Combining N-representability conditions on a budget: 8 electrons in 7 orbitals of the formamidinium ion with its N1–C–N3–H7 dihedral at 115°

The formamidinium ion (CH₅N₂⁺, SMILES NC=[NH2+], with its heavy atoms numbered from the left), turned about its C–N3 bond so that the dihedral N1–C–N3–H7 is 115° (from 180°). Bond lengths in Å: N1–C 1.30; C–H6 1.09; N3–H8 1.01. We keep 8 electrons in 7 localized RHF/cc-pVDZ orbitals, and freeze the other 16. Filled in the mean field: 1 = σ(N3–H8), 2 = σ(C–H6), 3 = π(N1–C), 4 = p(N3). Empty: 5 = π*(N1–C), 6 = σ*(N3–H8), 7 = σ*(C–H6).

H = Σ h_pq E_pq + ½ Σ (pq|rs)(E_pq E_rs − δ_qr E_ps), where E_pq = a_p†a_q + b_p†b_q, and a and b annihilate up and down electrons. Our bounds are for this finite model, defined by these rounded integrals, with h_pq = h_qp, (pq|rs) = (qp|rs) = (rs|pq) and all others zero. Repulsion integrals under 12 were replaced by their mean field. All energies are in millihartree.
h11 = −3820, h22 = −3474, h33 = −2934, h44 = −3454, h55 = −2988, h66 = −2655, h77 = −2519, h12 = 23, h13 = −34, h14 = −4, h15 = −34, h16 = −400, h17 = −19, h23 = −1, h24 = −89, h26 = −18, h27 = −307, h34 = −74, h35 = 260, h36 = 13, h45 = −60, h47 = 68, h56 = −4, h57 = −32, h67 = 26
(11|11) = 766, (11|22) = 249, (11|33) = 227, (11|44) = 547, (11|55) = 311, (11|66) = 672, (11|77) = 252, (22|22) = 728, (22|33) = 335, (22|44) = 302, (22|55) = 463, (22|66) = 230, (22|77) = 650, (33|33) = 558, (33|44) = 256, (33|55) = 453, (33|66) = 212, (33|77) = 325, (44|44) = 619, (44|55) = 355, (44|66) = 489, (44|77) = 302, (55|55) = 532, (55|66) = 283, (55|77) = 443, (66|66) = 666, (66|77) = 232, (77|77) = 641
(14|14) = 48, (15|15) = 16, (16|16) = 160, (25|25) = 37, (27|27) = 154, (35|35) = 114, (45|45) = 28, (46|46) = 22, (57|57) = 24
(11|13) = −21, (11|15) = 62, (11|16) = 60, (11|17) = 19, (11|24) = 13, (11|27) = 36, (11|35) = −43, (11|45) = 63, (11|47) = −37, (11|56) = 25, (22|13) = 13, (22|15) = −23, (22|16) = 35, (22|24) = −14, (22|26) = 18, (22|27) = 22, (22|34) = 18, (22|35) = −89, (22|45) = −38, (22|47) = 28, (33|15) = −20, (33|16) = 21, (33|27) = 61, (33|35) = 88, (33|36) = −13, (33|45) = −37, (44|15) = 29, (44|16) = 128, (44|24) = 17, (44|27) = 45, (44|35) = −51, (44|45) = 66, (44|47) = −38, (44|56) = 23, (55|13) = 13, (55|15) = −22, (55|16) = 50, (55|27) = 106, (55|34) = 13, (55|35) = −43, (55|45) = −37, (66|13) = −19, (66|14) = −12, (66|15) = 51, (66|17) = 17, (66|27) = 31, (66|35) = −36, (66|36) = 13, (66|45) = 55, (66|47) = −33, (66|56) = 18, (77|13) = 12, (77|15) = −21, (77|16) = 36, (77|24) = −13, (77|26) = 15, (77|34) = 16, (77|35) = −81, (77|45) = −33, (77|47) = 29
(14|46) = 25, (15|45) = 15, (16|35) = −12, (16|45) = 23, (16|47) = −14, (16|56) = 20, (23|25) = −17, (23|57) = −12, (24|27) = 12, (25|57) = 26, (27|35) = −30, (27|45) = −14, (34|35) = −17, (45|47) = −12

What is the best lower bound on the energy E of the lowest singlet that we can find, if the conditions that we add to P, Q and G may cost 4000 in all? The variational 2-RDM (two-electron reduced density matrix) lower bound, or bootstrap, is a semidefinite program. Its unknowns are the one- and two-body moments (expectation values), and it minimizes ⟨H⟩ under conditions that the true state meets. The moments that it finds, the minimizer, need not be those of any state. They can be taken real, and averaged over spin rotations. We start with the sum rules ⟨N⟩ = 8, ⟨E_pq N⟩ = 8⟨E_pq⟩ and ⟨S²⟩ = 0, and with ⟨O†O⟩ ≥ 0 for every O that removes two electrons (the P condition), adds two (Q) or moves one (G).

For orbital 1, say, α1 = a1†a1, β1 = b1†b1, α1′ = 1 − α1, n1 = E11, m1 = 2 − n1, S1 is its spin, and z1, s1 and d1 project on zero, single and double occupation. A configuration lists the number of electrons in each orbital. The upper bound comes from a truncated configuration-interaction (CI) trial state, here multireference CISD (up to two electrons moved from 2222000 or 2202200), at −17172.371. Its main configurations, with their weights rounded down, are 2222000 96.4%, 2202200 1.5%, 2022002 0.66%, 0222020 0.64%, 2212100 0.20%, 2112101 0.12%. We build several such states with the help of full CI, which is affordable here, and pick one with a small error. Full CI also guides the search, by showing how much is left to gain. Numbers are computed in floating point unless they are called proved. Proved bounds are rounded outwards. Unproved energies and gains can be off by 1 in their last digit, as we round them so that they add up. Working uses the printed numbers, an expectation value given without working uses the unrounded moments, and a 0 may be a small number rounded.

P, Q and G give −17176.265, which leaves a gap of 3.894. We show a few of the moments, rounded, in units of 10⁻⁵. We mostly pick ones that differ a lot from the trial state's, or that a test below depends on.
moment | meaning | trial state | minimizer
z2 | σ(C–H6) empty | 739 | 877
m2n5 | holes in σ(C–H6) times electrons in π*(N1–C) | 441 | 1713
m2n6 | holes in σ(C–H6) times electrons in σ*(N3–H8) | 2 | 2060
m2n7 | holes in σ(C–H6) times electrons in σ*(C–H6) | 2890 | 3405
n6n7 | electrons in σ*(N3–H8) times electrons in σ*(C–H6) | 17 | 1874
E72² | a pair from σ(C–H6) to σ*(C–H6) | −16338 | −17104
E32E75 | electrons from σ(C–H6) to π(N1–C) and from π*(N1–C) to σ*(C–H6) | 921 | 1816
Against the trial state, the minimizer changes the terms of H that move no electrons by +6.55. Among the others, it saves most on moving a pair from σ(C–H6) to σ*(C–H6) (−1.18), then a pair from σ(N3–H8) to σ*(N3–H8) (−1.01), then a pair from σ(C–H6) to π*(N1–C) (−0.98).
With K = n5 + n6 + n7 electrons excited, ⟨K(K − 1)⟩/⟨K⟩ would be 1 for double excitations alone. It is 1.00 in the trial state and 2.08 in the minimizer, whose excitations come in larger bunches.

Erdahl's T1 condition is ⟨O†O + OO†⟩ ≥ 0 for any sum O of products of three annihilators. The three-body terms cancel. T2 is like T1, but for products of a creator followed by two annihilators. The negative eigenvalues of the whole T1 matrix, over spin orbitals, add up to −10570 in those units, with most weight on products of the orbitals 257 (12%), 146 (7%), 267 (6%) and 226 (4%). Those of T2 add up to −65116, led by 5†16 (2%), 2†47 (2%), 3†27 (2%) and 7†26 (2%).

To find the numbered tests, we scan thousands of simple inequalities at the minimizer, and pick a few that it breaks, favouring short ones with a large estimated gain.

(1) An odd number of electrons in σ(C–H6), π*(N1–C) and σ*(C–H6) leaves a net spin. With Y = m2 − n5 − n7 + 1 and T = S2 + S5 + S7, Y + 2Tz is odd, so its square is at least 1, and averaging over rotations gives 3Y² + 4T² ≥ 3.
⟨Y²⟩ = ⟨1 + 3 m2 − n5 − n7 + 2 z2 + 2 d5 + 2 d7 − 2 m2n5 − 2 m2n7 + 2 n5n7⟩ = 100000 + 3(1851) − 4620 − 1779 + 2(877) + 2(2042) + 2(766) − 2(1713) − 2(3405) + 2(1308) = 98904
⟨T²⟩ = ⟨¾ s2 + ¾ s5 + ¾ s7 + 2 S2·S5 + 2 S2·S7 + 2 S5·S7⟩ = ¾(97) + ¾(535) + ¾(246) + 2(51) + 2(−102) + 2(−93) = 370.5
⟨3Y² + 4T² − 3⟩ = 3(98904) + 4(370.5) − 300000 = −1806, which is impossible. The trial state gives 17.

(2) This tests the amplitude for moving two electrons from σ(C–H6) and π*(N1–C) to π(N1–C) and σ*(C–H6) with the T2 operators u = b2†a2a7 and v = b3†a2a5, writing (u,v) for ⟨u†v + vu†⟩.
(u,u) = ⟨α2β2′α7 + α2′β2α7′⟩ = ⟨½ m2 − z2 + ⅔ S2·S7⟩ = ½(1851) − 877 + ⅔(−102) = −19.5, which is already impossible
(v,v) = ⟨α2β3′α5 + α2′β3α5′⟩ = ⟨½ m2 − ¼ m2m3 − ¼ m2n5 + ¼ m3n5 + ⅓ S2·S3 + ⅓ S2·S5 + ⅓ S3·S5⟩ = ½(1851) − ¼(697) − ¼(1713) + ¼(7430) + ⅓(−64) + ⅓(51) + ⅓(−271) ≈ 2086
(u,v) = ⟨−a7†b3†b2a5⟩ = ⟨−⅓ E32E75 − ⅙ E72E35⟩ = −⅓(1816) − ⅙(−1656) ≈ −329
For O = 9u + v, (O,O) = 81(−19.5) + 2086 + 18(−329) = −5415.5, which is impossible. The trial state gives 1336.

(3) The spin of σ*(C–H6) can couple to σ(C–H6) only while that holds one electron, and S2·S7 is −¾ in a singlet and ¼ in a triplet. So S2·S7 ≥ −¾ s2.
⟨¾ s2 + S2·S7⟩ = ¾(97) + (−102) = −29.25, which is impossible. The trial state gives 8.3.

(4) The spin of σ(C–H6) can't pair fully with π(N1–C) and σ*(C–H6) at once. They have spin j ≤ 1, and its product with a spin ½ is at least −(j + 1)/2. So S2·(S3 + S7) ≥ −s2.
⟨s2 + S2·S3 + S2·S7⟩ = 97 + (−64) + (−102) = −69, which is impossible. The trial state gives 27.7.

T2′ extends T2 by letting each of its two squares add its own single annihilators, on any of the same orbitals, to O. Braces limit O to some orbitals. Three sets in braces give the orbitals for each of O's three factors. Doublet or quartet limits O to that spin. We can ask that a few orbitals have a positive reduced density matrix, with only the electron numbers and spins that the other orbitals can complete. Its higher moments are new unknowns, shared with any other condition on those orbitals.
A condition's cost is its number of Lagrange multipliers: one for an equation or inequality, and r(r + 1)/2 for each spin block with r rows, which makes 3724 for P, Q and G. Its least eigenvalue is that of its matrix at the current minimizer, in the moments' units, with a row for each distinct product of operators. Its gain is the rise in the bound when we add it and solve again. A density matrix has a row for each allowed state. Higher moments are chosen to make the least eigenvalue as large as possible, even where kept conditions share them.
These are the candidates, each tried on its own. Some come from the tests. The others are of types drawn at random, with any orbitals picked from many choices for a large estimated gain, at this minimizer or at the one with another candidate added.
condition | cost | least eigenvalue | gain
(a) (3) for every choice of orbitals | 42 | – | 0.048
(b) density matrix of {2,5,7} | 105 | −14 | 0.932
(c) T2 on {1,5,6} | 423 | −165 | 0.249
(d) T1 on {2,3,4,5,7} | 875 | −289 | 1.197
(e) density matrix of {1,4,5,6} | 902 | −7.4 | 1.329
(f) T2 on {2,3,4,5}†{2,7}{2,3,5} | 1200 | −210 | 0.728
(g) quartet T2 on {2,3,4,5,7} | 1275 | −258 | 1.176
(h) T2′ on {2,3,4,5}†{2,7}{2,3,5} | 1695 | −290 | 0.774

Do the gains add? We try some pairs.
conditions | cost | sum of their gains | gain together
(a) and (d) | 917 | 1.245 | 1.197
(a) and (g) | 1317 | 1.224 | 1.176
(b) and (g) | 1380 | 2.108 | 1.273
(b) and (h) | 1800 | 1.706 | 1.038
(c) and (d) | 1298 | 1.446 | 1.419
(c) and (e) | 1325 | 1.578 | 1.329
(c) and (f) | 1623 | 0.977 | 0.979
(c) and (g) | 1698 | 1.425 | 1.367
(d) and (g) | 2150 | 2.373 | 1.360
(d) and (h) | 2570 | 1.971 | 1.256
(f) and (h) | 2895 | 1.502 | 0.774
(g) and (h) | 2970 | 1.950 | 1.190
Of these pairs, (d) and (g) overlap most, by 1.013. No pair gains much more than its parts.

These are all the combinations that fit the budget and leave no room for another candidate.
conditions | cost | sum of their gains | gain together
(a), (b), (c), (d), (e) and (f) | 3547 | 4.483 | 2.436
(a), (b), (c), (d), (e) and (g) | 3622 | 4.931 | 2.555
(a), (b), (c), (d), (f) and (g) | 3920 | 4.330 | 1.613
(a), (b), (c), (d) and (h) | 3140 | 3.200 | 1.544
(a), (b), (c), (e), (f) and (g) | 3947 | 4.462 | 2.463
(a), (b), (c), (e) and (h) | 3167 | 3.332 | 2.258
(a), (b), (c), (f) and (h) | 3465 | 2.731 | 1.226
(a), (b), (c), (g) and (h) | 3540 | 3.179 | 1.454
(a), (b), (d), (e) and (h) | 3619 | 4.280 | 2.437
(a), (b), (d), (f) and (h) | 3917 | 3.679 | 1.304
(a), (b), (d), (g) and (h) | 3992 | 4.127 | 1.388
(a), (b), (e), (f) and (h) | 3944 | 3.811 | 2.258
(a), (c), (d), (e) and (h) | 3937 | 3.597 | 2.423
(a), (e), (g) and (h) | 3914 | 3.327 | 2.424
(b), (c), (d), (e) and (h) | 4000 | 4.481 | 2.437
(b), (e), (g) and (h) | 3977 | 4.211 | 2.463
We keep (a), (b), (c), (d), (e) and (g). Adding up the separate gains would have made the same choice.

The gap is now 1.339. What is still wrong with the minimizer? The unit is now 10⁻⁴.
moment | meaning | trial state | minimizer
m1n7 | holes in σ(N3–H8) times electrons in σ*(C–H6) | 2 | 131
m2n7 | holes in σ(C–H6) times electrons in σ*(C–H6) | 289 | 308
n6n7 | electrons in σ*(N3–H8) times electrons in σ*(C–H6) | 2 | 131
E61² | a pair from σ(N3–H8) to σ*(N3–H8) | −1604 | −1656
E62n7 | an electron from σ(C–H6) to σ*(N3–H8), times electrons in σ*(C–H6) | 0 | −15
Against the trial state, the minimizer changes the terms of H that move no electrons by +3.63. Among the others, it saves most on moving a pair from σ(N3–H8) to σ*(N3–H8) (−0.84), then a pair from σ(C–H6) to σ*(C–H6) (−0.77), then a pair from π(N1–C) to π*(N1–C) (−0.41).
⟨K(K − 1)⟩/⟨K⟩ is 1.42, against 1.00 in the trial state.

The negative eigenvalues of T1 add up to −375, led by 127 (17%), 356 (17%), 167 (6%) and 257 (5%). Those of T2 add up to −1618, led by 6†27 (4%), 1†35 (4%), 7†27 (4%) and 6†16 (3%).

(5) An odd number of electrons in σ(C–H6), σ*(N3–H8) and σ*(C–H6) leaves a net spin. With Y = m2 + n6 − n7 − 1 and T = S2 + S6 + S7, Y + 2Tz is odd, so 3Y² + 4T² ≥ 3.
⟨Y²⟩ = ⟨1 − m2 − n6 + 3 n7 + 2 z2 + 2 d6 + 2 d7 + 2 m2n6 − 2 m2n7 − 2 n6n7⟩ = 10000 − 177 − 167 + 3(165) + 2(78) + 2(73) + 2(72) + 2(96) − 2(308) − 2(131) = 9911
⟨T²⟩ = ⟨¾ s2 + ¾ s6 + ¾ s7 + 2 S2·S6 + 2 S2·S7 + 2 S6·S7⟩ = ¾(20) + ¾(21) + ¾(21) + 2(−5) + 2(−13) + 2(3) = 16.5
⟨3Y² + 4T² − 3⟩ = 3(9911) + 4(16.5) − 30000 = −201, which is impossible. The trial state gives 29.7.

(6) This tests the amplitude for moving an electron from σ(C–H6) to σ*(N3–H8) with the T2 operators u = b6†a2a7 and v = b2†a2a7.
(u,u) = ⟨α2β6′α7 + α2′β6α7′⟩ = ⟨½ n7 + ¼ m2n6 − ¼ m2n7 − ¼ n6n7 + ⅓ S2·S6 + ⅓ S2·S7 + ⅓ S6·S7⟩ = ½(165) + ¼(96) − ¼(308) − ¼(131) + ⅓(−5) + ⅓(−13) + ⅓(3) = −8.25, which is already impossible
(v,v) = ⟨α2β2′α7 + α2′β2α7′⟩ = ⟨½ m2 − z2 + ⅔ S2·S7⟩ = ½(177) − 78 + ⅔(−13) ≈ 1.8
(u,v) = ⟨b6†b2α2′ − b6†b2α7⟩ = ⟨½ E62m2 − ⅓ E62n7 − ⅙ E72E67⟩ = ½(4) − ⅓(−15) − ⅙(1) ≈ 6.8
For O = 2u − v, (O,O) = 4(−8.25) + 1.8 − 4(6.8) ≈ −58, which is impossible. The trial state gives 5.5.

Leaving out each addition in turn would lose 0.000, 0.006, 0.000, 0.092, 0.942 and 0.139. So T2 on {1,5,6}, for one, could now be dropped. For comparison, P, Q and G would leave 1.257 with all of T1 at a cost of 6958, or 0.512 with all of T2′ at a cost of 74781.

For the conditions that we kept, the Lagrange multipliers write H as a constant plus terms with nonnegative expectation values (a sum-of-squares certificate, too long to print). Rounding them and the trial state, checking in exact arithmetic and rounding the result outwards proves −17173.711 ≤ E ≤ −17172.371.
Evaluating the certificate in the trial state shows where the remaining gap is, rounded so as to add up: 0.071 in P, 0.131 in Q, 0.792 in G, 0.025 in the density matrix of {2,5,7}, 0.069 in T1 on {2,3,4,5,7}, 0.136 in the density matrix of {1,4,5,6} and 0.115 in quartet T2 on {2,3,4,5,7}. The other conditions have under 0.001 each. Full CI gives −17172.845, so 0.474 of the gap is the trial state's own error.